Two-electron density-matrix bounds for FCSi⁻ with C–F at 1.6 Å, (6e, 6o)

The model geometry is linear, with these bond lengths in Å: C–F 1.33; Si–C 1.65. From there C–F is set to 1.6 Å, the pieces moving rigidly. H is the Coulomb Hamiltonian of 6 electrons in the 6 natural orbitals of a ¹A₁ CASSCF/cc-pVDZ solution, with 12 inner orbitals (8 a₁, 2 b₁, 2 b₂) kept full. This finite model is defined by its integrals in double precision, and its lower bounds say nothing about the continuum.

Orbitals (C2v labels; main atomic weights):
1 (a₁): σ(C–F); F 2p 71%, C 2p 21%
2 (b₁), 3 (b₂): π(Si–C); C 2p 55%, Si 3p 44%
4 (b₁), 5 (b₂): π*(Si–C); Si 3p 53%, C 2p 44%
6 (a₁): σ*(C–F); C 2p 48%, F 2p 25%

The determinant Φ with occupations |222000⟩ lies at −426.0850 hartree. E is H's lowest singlet eigenvalue, in millihartree (mEh) from there, and −E will be called the correlation energy. How closely does each positivity condition bound E, and what does it forbid?

Energy bounds are rounded outwards (lower ones down, upper ones up). The gaps and percentages that follow come from the printed numbers, and are rounded down where marked ≥.

⟨H⟩ is linear in the one- and two-electron density matrices (the moments), so its minimum under conditions that every state obeys is a lower bound, here certified in interval arithmetic. The minimizing moments are called the optimum. With annihilators a, occupations n = a†a and their total N, ⟨B†B⟩ ≥ 0 for any linear combination B of monomials aa (D), a†a† (Q) or a†a (G). For aaa (T1) or a†aa (T2), the three-electron terms cancel in ⟨B†B + BB†⟩ ≥ 0. The moments are spin-invariant, and obey the sum rules ⟨X(N − 6)⟩ = ⟨XS_z⟩ = 0 for X = 1 or a†a. So the 6 electrons form 6 singlet and 9 triplet pairs, as do the 6 holes. The 120 distinct moments fill blocks of these sizes.
operators | A₁ | A₂ | B₁ | B₂
D, Q, spin 0 | 9 | 4 | 4 | 4
D, Q, spin 1 | 3 | 4 | 4 | 4
G, spin 0 | 12 | 8 | 8 | 8
G, spin 1 | 12 | 8 | 8 | 8
T1, spin 1/2 | 18 | 16 | 18 | 18
T1, spin 3/2 | 4 | 8 | 4 | 4
T2, spin 1/2 | 56 | 48 | 56 | 56
T2, spin 3/2 | 22 | 24 | 22 | 22

H couples Φ by V = 177 mEh to a function with occupations |211110⟩ that lies Δ = 716 above it, so those two alone reach about Δ/2 − √(V² + Δ²/4) = −41. Full CI (55 ¹A₁ functions) gives a state Ψ with the leading weights |222000⟩ 0.890, |211110⟩ 0.028, |202200⟩ 0.025, |220020⟩ 0.025, |022002⟩ 0.021, |200220⟩ 0.0032 and occupations 1.948, 1.910, 1.910, 0.090, 0.090, 0.052. Ψ proves E ≤ −108.881 and is numerically exact, so a lower bound's gap to that is its own slack. Among cheaper upper bounds, CISD (19 functions) gives −100.2, CISDT (36 functions) gives −100.5 and CISDTQ (51 functions) gives −108.59.

In the ladder, Pauli caps each spin orbital at one electron. An eigenvalue is the least value of a condition's mean square over B with coefficients of norm 1, and the last column has those below −10⁻⁵ of the next two conditions, at each optimum.
conditions | E ≥ | gap | gap over −E | seconds | eigenvalues
D | −1723 | 1614.119 | 1482% | 0.01 | Q −2.0, G −4.1
D+Pauli | −1086 | 977.119 | 897% | 0.01 | Q −1.0, G −2.9
DQ | −434 | 325.119 | 299% | 0.02 | G −1.2, T1 −0.32
DG | −119.57 | 10.689 | 9.8% | 0.02 | Q −0.054, T1 −0.039
DQG | −115.67 | 6.789 | 6.2% | 0.03 | T1 −0.0065, T2 −0.0097
DQG+T1 | −111.78 | 2.899 | 2.7% | 0.05 | T2 −0.0033
DQG+T2 | −109.847 | 0.966 | 0.89% | 0.2 | –
DQG+T1+T2 | −109.847 | 0.966 | 0.89% | 0.2 | –

D alone lets orbital 1 [σ(C–F)] hold 2.86 electrons, and Pauli closes 39% of the D gap.

The D+Pauli optimum violates Q, for example on orbital 1 [σ(C–F)]. For B = a†₁↑a†₁↓, B†B = (1−n₁↑)(1−n₁↓) = 1 − n₁↑ − n₁↓ + n₁↑n₁↓ has the mean 0.024 in Ψ, but −0.975 in that optimum. In all, Q closes 67% of the D+Pauli gap. Imposing this inequality alone gives E ≥ −797, or 44% of the gain from Q.

The DQ optimum violates G, for example on orbitals 1 [σ(C–F)], 2, 3 [π(Si–C)], 4, 5 [π*(Si–C)] and 6 [σ*(C–F)]. Take B₁ = a†₅↓a₃↓, B₂ = a†₂↓a₄↓ and B₃ = a†₁↑a₆↑.
rounded mean of | Ψ | DQ
B₁†B₁ = n₃↓(1−n₅↓) = n₃↓ − n₃↓n₅↓ | 0.952 | 0.827
B₂†B₂ = (1−n₂↓)n₄↓ = n₄↓ − n₂↓n₄↓ | 0.042 | 0.173
B₃†B₃ = (1−n₁↑)n₆↑ = n₆↑ − n₁↑n₆↑ | 0.025 | 0.114
B₁†B₂ = a†₃↓a₅↓a†₂↓a₄↓ = a†₂↓a†₃↓a₅↓a₄↓ | −0.056 | −0.378
B₁†B₃ = a†₃↓a₅↓a†₁↑a₆↑ = −a†₁↑a†₃↓a₆↑a₅↓ | −0.027 | −0.316
B₂†B₃ = a†₄↓a₂↓a†₁↑a₆↑ = −a†₁↑a†₄↓a₆↑a₂↓ | 0.004 | −0.026
For B = B₁ + B₂ + B₃, the last column gives ⟨B†B⟩ = 0.827 + 0.173 + 0.114 − 2×0.378 − 2×0.316 − 2×0.026 = −0.326, against 0.861 in Ψ. In all, G closes 98% of the DQ gap. Imposing this 3×3 block alone gives E ≥ −412, or 6.9% of the gain from G.

The DG optimum violates Q, for example on orbitals 2, 3 [π(Si–C)] and 5 [π*(Si–C)]. Take B₁ = a†₅↑a†₅↓, B₂ = a†₂↑a†₂↓ and B₃ = a†₃↑a†₃↓.
rounded mean of | Ψ | DG
B₁†B₁ = (1−n₅↑)(1−n₅↓) = 1 − n₅↑ − n₅↓ + n₅↑n₅↓ | 0.940 | 0.939
B₂†B₂ = (1−n₂↑)(1−n₂↓) = 1 − n₂↑ − n₂↓ + n₂↑n₂↓ | 0.030 | 0.030
B₃†B₃ = (1−n₃↑)(1−n₃↓) = 1 − n₃↑ − n₃↓ + n₃↑n₃↓ | 0.030 | 0.030
B₁†B₂ = a₅↓a₅↑a†₂↑a†₂↓ = a†₂↑a†₂↓a₅↓a₅↑ | −0.022 | −0.028
B₁†B₃ = a₅↓a₅↑a†₃↑a†₃↓ = a†₃↑a†₃↓a₅↓a₅↑ | −0.162 | −0.179
B₂†B₃ = a₂↓a₂↑a†₃↑a†₃↓ = a†₃↑a†₃↓a₂↓a₂↑ | 0.007 | −0.017
For B = B₁ + 2B₂ + 4B₃, the last column gives ⟨B†B⟩ = 0.939 + 4×0.030 + 16×0.030 − 4×0.028 − 8×0.179 − 16×0.017 = −0.277, against 0.268 in Ψ. In all, Q closes 36% of the DG gap. Imposing this 3×3 block alone gives E ≥ −119.19, or 9.7% of the gain from Q. All of Q on these 3 orbitals gives E ≥ −119.19, or 9.7% of that gain.

The DQG optimum violates T1, for example on orbitals 2, 3 [π(Si–C)] and 5 [π*(Si–C)]. Take B₁ = a₅↓a₃↑a₂↑ and B₂ = a₅↑a₃↑a₂↓ (braces are anticommutators).
rounded mean of | Ψ | DQG
{B₁†, B₁} = n₂↑n₃↑n₅↓ + (1−n₂↑)(1−n₃↑)(1−n₅↓) = 1 − n₂↑ − n₃↑ − n₅↓ + n₂↑n₃↑ + n₂↑n₅↓ + n₃↑n₅↓ | 0.0069 | 0.0046
{B₂†, B₂} = n₂↓n₃↑n₅↑ + (1−n₂↓)(1−n₃↑)(1−n₅↑) | 0.0039 | 0.0024
{B₁†, B₂} = [n₃↑ + (1−n₃↑)]a†₂↑a†₅↓a₅↑a₂↓ = a†₂↑a†₅↓a₅↑a₂↓ | 0.0046 | 0.0070
In the last column the cross term's size exceeds the Cauchy–Schwarz limit √(0.0046×0.0024) = 0.0033. For B = B₁ − B₂, ⟨B†B + BB†⟩ = 0.0046 + 0.0024 − 2×0.0070 = −0.0070, against 0.0016 in Ψ. In all, T1 closes 57% of the DQG gap. Imposing this 2×2 block alone gives E ≥ −115.59, or 2.1% of the gain from T1. All of T1 on these 3 orbitals gives E ≥ −115.52, or 3.9% of that gain.

The DQG optimum violates T2, for example on orbitals 3 [π(Si–C)] and 4, 5 [π*(Si–C)]. Take B₁ = a†₄↓a₅↑a₃↓ and B₂ = a†₄↑a₅↑a₃↑.
rounded mean of | Ψ | DQG
{B₁†, B₁} = n₃↓(1−n₄↓)n₅↑ + (1−n₃↓)n₄↓(1−n₅↑) = n₄↓ − n₃↓n₄↓ + n₃↓n₅↑ − n₄↓n₅↑ | 0.0078 | 0.0043
{B₂†, B₂} = n₃↑(1−n₄↑)n₅↑ + (1−n₃↑)n₄↑(1−n₅↑) | 0.0048 | 0.0027
{B₁†, B₂} = −[n₅↑ + (1−n₅↑)]a†₃↓a†₄↑a₄↓a₃↑ = −a†₃↓a†₄↑a₄↓a₃↑ | −0.0046 | −0.0070
In the last column the cross term's size exceeds the Cauchy–Schwarz limit √(0.0043×0.0027) = 0.0034. For B = B₁ + B₂, ⟨B†B + BB†⟩ = 0.0043 + 0.0027 − 2×0.0070 = −0.0070, against 0.0034 in Ψ. In all, T2 closes 86% of the DQG gap. Imposing this 2×2 block alone gives E ≥ −115.56, or 1.9% of the gain from T2. All of T2 on these 3 orbitals gives E ≥ −115.50, or 2.9% of that gain.

The DQG+T1 optimum violates T2, for example on orbitals 1 [σ(C–F)], 2, 3 [π(Si–C)] and 4, 5 [π*(Si–C)]. Take B₁ = a†₅↓a₄↑a₃↑, B₂ = a†₃↓a₃↑a₂↑ and B₃ = a†₁↓a₂↑a₁↑, with {B₁†, B₃} = 0.
rounded mean of | Ψ | DQG+T1
{B₁†, B₁} = n₃↑n₄↑(1−n₅↓) + (1−n₃↑)(1−n₄↑)n₅↓ = n₅↓ + n₃↑n₄↑ − n₃↑n₅↓ − n₄↑n₅↓ | 0.0527 | 0.0581
{B₂†, B₂} = n₂↑n₃↑(1−n₃↓) + (1−n₂↑)(1−n₃↑)n₃↓ | 0.0073 | 0.0085
{B₃†, B₃} = n₁↑(1−n₁↓)n₂↑ + (1−n₁↑)n₁↓(1−n₂↑) | 0.0012 | 0.0010
{B₁†, B₂} = −[n₃↑ + (1−n₃↑)]a†₃↓a†₄↑a₅↓a₂↑ = −a†₃↓a†₄↑a₅↓a₂↑ | 0.0180 | 0.0210
{B₂†, B₃} = −[n₂↑ + (1−n₂↑)]a†₁↓a†₃↑a₃↓a₁↑ = −a†₁↓a†₃↑a₃↓a₁↑ | 0.0011 | 0.0015
For B = B₁ − 3B₂ + 3B₃, the last column gives ⟨B†B + BB†⟩ = 0.0581 + 9×0.0085 + 9×0.0010 − 6×0.0210 − 18×0.0015 = −0.0094, against 0.0014 in Ψ. In all, T2 closes 67% of the DQG+T1 gap. Imposing this 3×3 block alone gives E ≥ −111.57, or 11% of the gain from T2. All of T2 on these 5 orbitals gives E ≥ −111.07, or 37% of that gain.

The optima's moments, here and above, are uncertified. In this selection, n with no arrow counts both spins, and S is an orbital's spin.
rounded mean of | Ψ | DQG+T1+T2 | DQG+T1 | DQG | DQ
n₁ | 1.948 | 1.948 | 1.947 | 1.944 | 1.771
n₂, n₃ | 1.910 | 1.907 | 1.904 | 1.898 | 1.655
n₄, n₅ | 0.090 | 0.093 | 0.096 | 0.101 | 0.345
n₆ | 0.052 | 0.052 | 0.054 | 0.057 | 0.229
a†₄↑a†₄↓a₂↓a₂↑ | −0.163 | −0.164 | −0.167 | −0.174 | −0.359
a†₆↑a†₆↓a₁↓a₁↑ | −0.151 | −0.151 | −0.153 | −0.157 | −0.251
a†₅↑a†₅↓a₂↓a₂↑ | −0.022 | −0.021 | −0.019 | −0.019 | 0.007
S₂·S₄ | −0.017 | −0.017 | −0.020 | −0.019 | 0.000
S₂·S₃ | −0.012 | −0.013 | −0.014 | −0.016 | 0.007

So −109.847 ≤ E ≤ −108.881. CISD provably holds at least 100.2/115.67 ≥ 86.6% of the correlation energy by DQG, and 100.2/109.847 ≥ 91.2% by DQG+T1+T2.